Enclosing the natural occupation numbers of Ga₂

Ga₂ has a bond of 3.05 Å along z. Ĥ is the Coulomb Hamiltonian of 6 electrons (56 more are frozen) in 8 orbitals: 7σg² 7σu² 8σg² of Hartree–Fock (RHF) in cc-pVTZ, and the 5 virtual combinations closest to the STO-3G space. Its rounded integrals define a finite-basis problem, not the continuum one. Energies are in mEh, with totals counted from E(RHF) = −3846.527 Eh. The Fock levels are 7σg −473, 7σu −381, 8σg −187, 4πu 101, 4πg 154 and 8σu 240. Percentages are uncertified weights of vectors in excitations i → a of the RHF determinant (only the largest are listed).

ψ is the lowest of 176 ¹Ag states (in D₂h), and n₁ ≥ … ≥ n₈ are the eigenvalues of its spin-summed one-electron density matrix. Given sharp floors L under its energy and β under the next level, bound them from the energies E and occupations of trial states φ: the normalized Møller–Plesset wavefunctions through a given order. Bounds are rounded outwards. Widths are taken from the printed bounds; other table entries, intermediate steps and diagnostics use unrounded values.

As an exception, sums of occupations come from their rounded bounds. The margin (±) from Weyl's inequality is rounded up.

The second ¹Ag level (70% 8σg² → 4πu²), rounded down, is β = 54. A verified Cholesky factorization of Ĥ − β plus a rank-one term proves that only ψ lies below it (this step needs the whole matrix, and is not timed below). A converged Temple bound gives L ≈ −55.862. By Eckart, the angle between φ and ψ has sin²θ ≤ (E − L)/(β − L). Half of any orbital's occupation is a probability, sin²α, and no measurement separates two states by more than their angle, so α moves by at most θ. By min–max this holds for each n_k.

Order 3 lies 0.61127 above L, so θ ≤ arcsin √(0.61127/109.862) ≈ 0.07467. Its n₄ = 0.0324 has α = 0.1276, so ψ's lies between 2 sin²(0.1276 − θ) and 2 sin²(0.1276 + θ), in [0.005, 0.081]. Its n₃ = 1.9342 has α = 1.3884, so ψ's lies between 2 sin²(1.3884 − θ) and 2 sin²(1.3884 + θ), in [1.870, 1.977]. Weyl's inequality with the trace distance gives only n₄ = 0.0324 ± 0.150, which does not even prove it positive. The last column divides by the uncertified true n₄ = 0.0392.
φ | dimension | ms to find φ | E − L | θ ≤ | true θ (uncertified) | n₃ of φ | of ψ | n₄ of φ | of ψ | width/n₄
RHF | 1 | <0.1 | 55.9 | 0.794 | 0.30 | 2 | [0.983, 2] | 0 | [0, 1.017] | 26
order 1 | 30 | 0.4 | 10.6 | 0.316 | 0.14 | 1.9738 | [1.652, 2] | 0.0149 | [0, 0.306] | 7.8
order 2 | 137 | 0.5 | 2.44 | 0.150 | 0.068 | 1.9482 | [1.812, 2] | 0.0263 | [0, 0.137] | 3.5
order 3 | 176 | 0.6 | 0.611 | 0.0747 | 0.035 | 1.9342 | [1.870, 1.977] | 0.0324 | [0.005, 0.081] | 1.9
order 4 | 176 | 0.8 | 0.165 | 0.0389 | 0.021 | 1.9276 | [1.895, 1.954] | 0.0359 | [0.018, 0.060] | 1.1
order 6 | 176 | 0.9 | 0.0195 | 0.0134 | 0.010 | 1.9236 | [1.912, 1.934] | 0.0382 | [0.031, 0.046] | 0.38
order 8 | 176 | 1 | 0.00539 | 0.00701 | 0.0064 | 1.9230 | [1.917, 1.929] | 0.0387 | [0.0349, 0.0427] | 0.20

With order 8's θ ≤ 0.00701:
occupation | φ's natural orbital | in φ | α | in ψ
n₁ | 60% 8σg | 1.9613 | 1.4312 | [1.9573, 1.9651]
n₂ | 60% 7σg | 1.9330 | 1.3867 | [1.927, 1.938]
n₃ | 100% 7σu | 1.9230 | 1.3734 | [1.917, 1.929]
n₄, n₅ | 100% 4πu | 0.0387 | 0.1396 | [0.0349, 0.0427]
n₆ | 100% 8σu | 0.0387 | 0.1396 | [0.0349, 0.0427]
n₇, n₈ | 100% 4πg | 0.0333 | 0.1294 | [0.0297, 0.0370]

The weak occupations, from n₄ on, add up to [0.164, 0.203], while 6 less the others gives [0.167, 0.199]. Between 0.02 and 1.98, a common rule for choosing active orbitals, lie n₁ to n₈, and provably no others. Lowering L by 0.1 would widen n₄ to [0.023, 0.058], by 1 to [0.003, 0.109] and by 10 to [0, 0.352].

Varying Ga–Ga, with new orbitals, order 8 gives:
Ga–Ga | E − L | β − L | θ ≤ | n₃ of φ | of ψ | n₄ of φ | of ψ
2.70 Å | 0.0171 | 91 | 0.0137 | 1.9212 (7σu) | [1.910, 1.932] | 0.0427 (4πu) | [0.035, 0.051]
3.05 Å | 0.00539 | 110 | 0.00701 | 1.9230 (7σu) | [1.917, 1.929] | 0.0387 (4πu) | [0.0349, 0.0427]
3.60 Å | 0.00205 | 112 | 0.00429 | 1.9183 (8σg) | [1.9148, 1.9217] | 0.0771 (8σu) | [0.0738, 0.0804]
4.10 Å | 0.00132 | 104 | 0.00357 | 1.8787 (8σg) | [1.8752, 1.8821] | 0.1226 (8σu) | [0.1191, 0.1260]
4.90 Å | 0.000952 | 88 | 0.00330 | 1.8053 (8σg) | [1.8014, 1.8093] | 0.1978 (8σu) | [0.1939, 0.2018]